Completing the square for a quadratic-plus-quartic potential in three dimensions

(a) A particle in three dimensions has H = −∇² + V with V = 4r⁴ + r²/4 (ħ²/2m = 1). E₀ is its lowest energy. Bound E₀ from below by factorizing H, and from above by a trial state.
(b) As in (a), with V = 4r⁴ + 2r².

Bounds are rounded outwards (lower ones down, upper ones up). Gaps, and the percentages by which bounds miss, come from the rounded numbers as printed.

(a) The ground state has no node, so work among radial states. Here ∇²ψ = ψ″ + 2ψ′/r, with weight r².

For real W(r), integrating ‖ψ′ + Wψ‖² by parts gives H = A†A + U, with A = d/dr + W and U = V + div W − W², where div W = W′ + 2W/r (it is enough to treat ψ that vanish near r = 0). As A†A ≥ 0, E₀ ≥ inf U, and a number lies under U if the difference can be written with no negative term.

With W = ar, U = 4r⁴ + (1/4 − a²)r² + 3a, and inf U is largest near a = 2.33. For W = 5r/2,
  div W = 15/2 and W² = 25r²/4
  U = 4r⁴ − 6r² + 15/2
  U − 21/4 = 4r⁴ − 6r² + 9/4 = 4(r² − 3/4)² ≥ 0
so E₀ ≥ 21/4 = 5.25.

With W = br² + ar, U = (4 − b²)r⁴ − 2abr³ + (1/4 − a²)r² + 4br + 3a, and inf U is largest near a = 1.94 and b = 0.693. For W = 7r²/10 + 39r/20,
  div W = 14r/5 + 117/20 and W² = 49r⁴/100 + 273r³/100 + 1521r²/400
  U = 351r⁴/100 − 273r³/100 − 1421r²/400 + 14r/5 + 117/20
  U − 29/5 = (r − 9/10)²(351r²/100 + 897r/250 + 5/81) + 217r²/202500 + 1087r/225000 ≥ 0
so E₀ ≥ 29/5 = 5.8.

With W = kr² + br + a, U = (4 − k²)r⁴ − 2bkr³ + (−2ak − b² + 1/4)r² + (4k − 2ab)r + 3b − a² + 2a/r, and inf U is largest near a = 0.202, b = 1.19 and k = 1.36. For W = 4r²/3 + 37r/30 + 11/60,
  div W = 16r/3 + 37/10 + 11/(30r) and W² = 16r⁴/9 + 148r³/45 + 201r²/100 + 407r/900 + 121/3600
  U = 20r⁴/9 − 148r³/45 − 44r²/25 + 4393r/900 + 13199/3600 + 11/(30r)
  r(U − 73/12) = 20r⁵/9 − 148r⁴/45 − 44r³/25 + 4393r²/900 − 8701r/3600 + 11/30 = (r − 1)²[(r − 2/5)²(20r/9 + 14/15) + 2(r − 8/25)² + 379/120000] + (5/192)(r − 3/5)² ≥ 0
so E₀ ≥ 73/12 > 6.083.

Upper bound. The mean energy of any trial state is at least E₀. The state ψ = e^(−ar²/2) has ⟨rⁿ⁺²⟩/⟨rⁿ⟩ = (n + 3)/(2a), and kinetic energy 3a/2. So ⟨H⟩ = 3a/2 + 15/a² + 3/(8a), which has a minimum near a = 2.75, and a = 8/3 gives E₀ ≤ 4 + 135/64 + 9/64 = 25/4 = 6.25.

A more flexible state does better. Take ψ = (1 + 11r²/12)φ with φ = e^(−15r²/8), so that ψ′/φ = −55r³/16 − 23r/12. Averaging over the normalized φ², ⟨rⁿ⁺²⟩/⟨rⁿ⟩ = 2(n + 3)/15, so ⟨r²⟩ = 2/5, ⟨r⁴⟩ = 4/15, ⟨r⁶⟩ = 56/225 and ⟨r⁸⟩ = 112/375. Then
  norm = ⟨121r⁴/144 + 11r²/6 + 1⟩ = 121/540 + 11/15 + 1 = 1057/540
  kinetic = ⟨3025r⁶/256 + 1265r⁴/96 + 529r²/144⟩ = 847/288 + 253/72 + 529/360 = 11411/1440
  potential = ⟨121r⁸/36 + 4345r⁶/576 + 107r⁴/24 + r²/4⟩ = 3388/3375 + 6083/3240 + 107/90 + 1/10 = 337787/81000
and E₀ ≤ (11411/1440 + 337787/81000)/(1057/540) < 6.179.

So 6.083 ≤ E₀ ≤ 6.179, a gap of 1.6% of the zero-point energy. Numerically (uncertified) E₀ ≈ 6.1727. On the same scale the lower bounds 5.250, 5.800 and 6.083 miss it by 15%, 6.0% and 1.5%, and the upper bounds 6.250 and 6.179 by 1.3% and 0.10%. In the numerical state, and for the last W, ⟨A†A⟩ makes up 1% of E₀ − 73/12 and ⟨U − 73/12⟩ the other 99%.

(b) With W = ar, U = 4r⁴ + (2 − a²)r² + 3a, and inf U is largest near a = 2.58. For W = 5r/2,
  div W = 15/2 and W² = 25r²/4
  U = 4r⁴ − 17r²/4 + 15/2
  U − 19/3 = 4r⁴ − 17r²/4 + 7/6 = 4(r² − 17/32)² + 29/768 ≥ 0
so E₀ ≥ 19/3 > 6.3333.

With W = br² + ar, U = (4 − b²)r⁴ − 2abr³ + (2 − a²)r² + 4br + 3a, and inf U is largest near a = 2.27 and b = 0.608. For W = 3r²/5 + 23r/10,
  div W = 12r/5 + 69/10 and W² = 9r⁴/25 + 69r³/25 + 529r²/100
  U = 91r⁴/25 − 69r³/25 − 329r²/100 + 12r/5 + 69/10
  U − 101/15 = (r − 7/8)²(91r²/25 + 361r/100 + 67/320) + r²/32 + r/400 + 391/61440 ≥ 0
so E₀ ≥ 101/15 > 6.7333.

With W = kr² + br + a, U = (4 − k²)r⁴ − 2bkr³ + (−2ak − b² + 2)r² + (4k − 2ab)r + 3b − a² + 2a/r, and inf U is largest near a = 0.170, b = 1.61 and k = 1.22. For W = 6r²/5 + 8r/5 + 11/60,
  div W = 24r/5 + 24/5 + 11/(30r) and W² = 36r⁴/25 + 96r³/25 + 3r² + 44r/75 + 121/3600
  U = 64r⁴/25 − 96r³/25 − r² + 316r/75 + 17159/3600 + 11/(30r)
  r(U − 3793/540) = 64r⁵/25 − 96r⁴/25 − r³ + 316r²/75 − 24383r/10800 + 11/30 = (r − 5/12)²[(r − 5/6)²(64r/25 + 14/25) + 2(r − 167/180)² + 127/81000] + 59r²/6750 ≥ 0
so E₀ ≥ 3793/540 > 7.0240.

Upper bound. The state ψ = e^(−ar²/2) has ⟨rⁿ⁺²⟩/⟨rⁿ⟩ = (n + 3)/(2a), and kinetic energy 3a/2. So ⟨H⟩ = 3a/2 + 15/a² + 3/a, which has a minimum near a = 2.96, and a = 3 gives E₀ ≤ 9/2 + 5/3 + 1 = 43/6 < 7.1667.

A more flexible state does better. Take ψ = (1 + 9r²/10)φ with φ = e^(−2r²), so that ψ′/φ = −18r³/5 − 11r/5. Averaging over the normalized φ², ⟨rⁿ⁺²⟩/⟨rⁿ⟩ = (n + 3)/8, so ⟨r²⟩ = 3/8, ⟨r⁴⟩ = 15/64, ⟨r⁶⟩ = 105/512 and ⟨r⁸⟩ = 945/4096. Then
  norm = ⟨81r⁴/100 + 9r²/5 + 1⟩ = 243/1280 + 27/40 + 1 = 2387/1280
  kinetic = ⟨324r⁶/25 + 396r⁴/25 + 121r²/25⟩ = 1701/640 + 297/80 + 363/200 = 26193/3200
  potential = ⟨81r⁸/25 + 441r⁶/50 + 38r⁴/5 + 2r²⟩ = 15309/20480 + 9261/5120 + 57/32 + 3/4 = 104193/20480
and E₀ ≤ (26193/3200 + 104193/20480)/(2387/1280) < 7.1175.

So 7.0240 ≤ E₀ ≤ 7.1175, a gap of 1.3% of the zero-point energy. Numerically (uncertified) E₀ ≈ 7.11413. On the same scale the lower bounds 6.3333, 6.7333 and 7.0240 miss it by 11%, 5.4% and 1.3%, and the upper bounds 7.1667 and 7.1175 by 0.74% and 0.047%. In the numerical state, and for the last W, ⟨A†A⟩ makes up 2% of E₀ − 3793/540 and ⟨U − 3793/540⟩ the other 98%.